A particle in a floor plan of 15 rectangles

· A B C ·
D E F G H
I J K · ·
L M · · ·
N O · · ·

The columns are 2, 4, 1, 3 and 1 wide, and the rows, from the top, 2, 2, 3, 1 and 1 high. Bound the lowest eigenvalue λ of the continuum −∇² in the lettered region, with ψ = 0 on its walls. Is the five-point finite-difference eigenvalue a bound here?

Bounds are rounded outwards (lower ones down, upper ones up). Gaps and percentages come from the printed bounds.

Enlarging the region lowers λ, so the enclosing 11×9 box gives λ ≥ π²(1/121 + 1/81) ≥ 0.2034. Rounding it into a disc of the same area 71 also lowers it (Faber–Krahn), so λ ≥ 2.4048²π/71 ≥ 0.2558. Along a wall-to-wall chord of length ℓ, the kinetic energy is at least π²/ℓ² per unit probability. Summed over the axis-parallel chords through a point, 1/ℓ² is 1/121 + 1/81 = 202/9801 in E; 1/81 + 1/64 = 145/5184 in A; 1/121 + 1/49 = 170/5929 in D and F; 1/81 + 1/49 = 130/3969 in J; 1/64 + 1/49 = 113/3136 in B; 1/81 + 1/36 = 13/324 in M and O; and no less in C, G, H, I, K, L and N. So λ ≥ 202π²/9801 ≥ 0.2034.

The inscribed 6×7 rectangle DEIJLMNO gives λ ≤ 85π²/1764 ≤ 0.4756. A better trial state mixes the normalized ground states of four rectangles, each extended by zero: u₁ on DEIJLMNO (6×7, level 0.4756), u₂ on ABEFJK (5×7, level 0.5963), u₃ on AEJMO (4×9, level 0.7387) and u₄ on ABCEFG (8×4, level 0.7711). Where they overlap, (∫uᵢuⱼ, ∫∇uᵢ·∇uⱼ) is (0.496, 0.0865) for u₁u₂; (0.741, 0.293) for u₁u₃; (0.0664, −0.0660) for u₁u₄; (0.850, 0.438) for u₂u₃; (0.531, 0.190) for u₂u₄; (0.313, 0.0863) for u₃u₄. These are rounded to the safe side, and ψ = 5u₁ + 3u₂ − u₃ + u₄ has ∫ψ² ≥ 41.594 and ∫|∇ψ|² ≤ 16.1109, so λ ≤ 0.3874.

Hersch's method gives each shared edge its own number p, and adds p∫ψ² over that edge to the energy on one side and −p∫ψ² on the other, which changes nothing in total. Each rectangle then separates into intervals with these Robin coefficients at their ends (∞ at walls), and λ is at least the lowest rectangle's level. The table gives each interval's two coefficients and its ground state, with rounded constants and coordinates measured within the rectangle, and adds up the exact levels, each rounded down.

rectangle | x ends: ground state | y ends: ground state | level ≥
A | (∞, 0.3): sin(0.523x) | (−0.46, ∞): sin(0.243(2−y)) | 0.273 + 0.059 = 0.332
B | (−0.3, 0.37): sinh(0.200(1−x) + 0.61) | (−0.23, ∞): sin(0.603(2−y)) | −0.041 + 0.363 = 0.322
C | (−0.37, ∞): sinh(0.194(3−x)) | (−0.23, ∞): sin(0.603(2−y)) | −0.038 + 0.363 = 0.325
D | (∞, −0.58): sinh(0.352x) | (−0.15, ∞): sin(0.676(2−y)) | −0.124 + 0.457 = 0.333
E | (0.58, 0.38): cos(0.420x − 0.94) | (−0.04, 0.46): cos(0.385y + 0.10) | 0.176 + 0.148 = 0.324
F | (−0.38, 0.71): sin(0.233(1−x) + 0.32) | (0.38, 0.23): cos(0.522y − 0.63) | 0.054 + 0.272 = 0.326
G | (−0.71, 1.62): sinh(0.702(3−x) + 0.46) | (∞, 0.23): sin(0.909y) | −0.493 + 0.826 = 0.333
H | (−1.62, ∞): sinh(1.45(1−x)) | (∞, ∞): sin(πy/2) | −2.107 + 2.467 = 0.360
I | (∞, −0.37): sin(0.430x) | (0.38, 0.15): cos(0.384y − 0.78) | 0.185 + 0.147 = 0.332
J | (0.37, 0.87): sin(0.447(4−x) + 0.47) | (0.48, 0.04): cos(0.351y − 0.94) | 0.199 + 0.123 = 0.322
K | (−0.87, ∞): sin(0.616(1−x)) | (∞, −0.38): sinh(0.219y) | 0.380 − 0.048 = 0.332
L | (∞, −0.39): sin(0.397x) | (0.96, −0.38): sin(0.424y + 0.42) | 0.157 + 0.179 = 0.336
M | (0.39, ∞): sin(0.547(4−x)) | (0.98, −0.48): sin(0.159y + 0.16) | 0.299 + 0.025 = 0.324
N | (∞, −0.35): sin(0.460x) | (∞, −0.96): sin(0.345y) | 0.211 + 0.119 = 0.330
O | (0.35, ∞): sin(0.537(4−x)) | (∞, −0.98): sin(0.244y) | 0.288 + 0.059 = 0.347

Hence λ ≥ 0.322, set by B and J. Subdividing tightens this. Each row below uses the optimal p on its grid for the lower bound, and Rayleigh–Ritz with piecewise biquadratic functions for the upper one. Graded parts grow as 1:3:5:… from both ends.

parts per side | numbers p | functions | lower | upper | gap/upper | time
1 | 20 | 41 | 0.325 | 0.353 | 7.9% | 20 ms
2 equal | 100 | 201 | 0.335 | 0.349 | 4.0% | 50 ms
4 equal | 440 | 881 | 0.3414 | 0.3478 | 1.8% | 60 ms
8 equal | 1840 | 3681 | 0.3444 | 0.3473 | 0.84% | 0.2 s
8 graded | 1840 | 3681 | 0.3455 | 0.3471 | 0.46% | 0.2 s
16 graded | 7520 | 15041 | 0.34653 | 0.34696 | 0.12% | 1.0 s

The certificate's 0.322 closes 73% of the gap between Faber–Krahn's 0.2558 and the upper bound 0.34696.

On a box, the five-point Laplacian always underestimates λ. On this region it gives, in floating point:

spacing | inner points | eigenvalue | verdict
1/2 | 245 | 0.35118 | too high
1/3 | 580 | 0.34959 | too high
1/4 | 1057 | 0.34882 | too high
1/6 | 2437 | 0.34808 | too high
1/8 | 4385 | 0.34773 | too high
1/12 | 9985 | 0.34741 | too high

So it is not a lower bound here.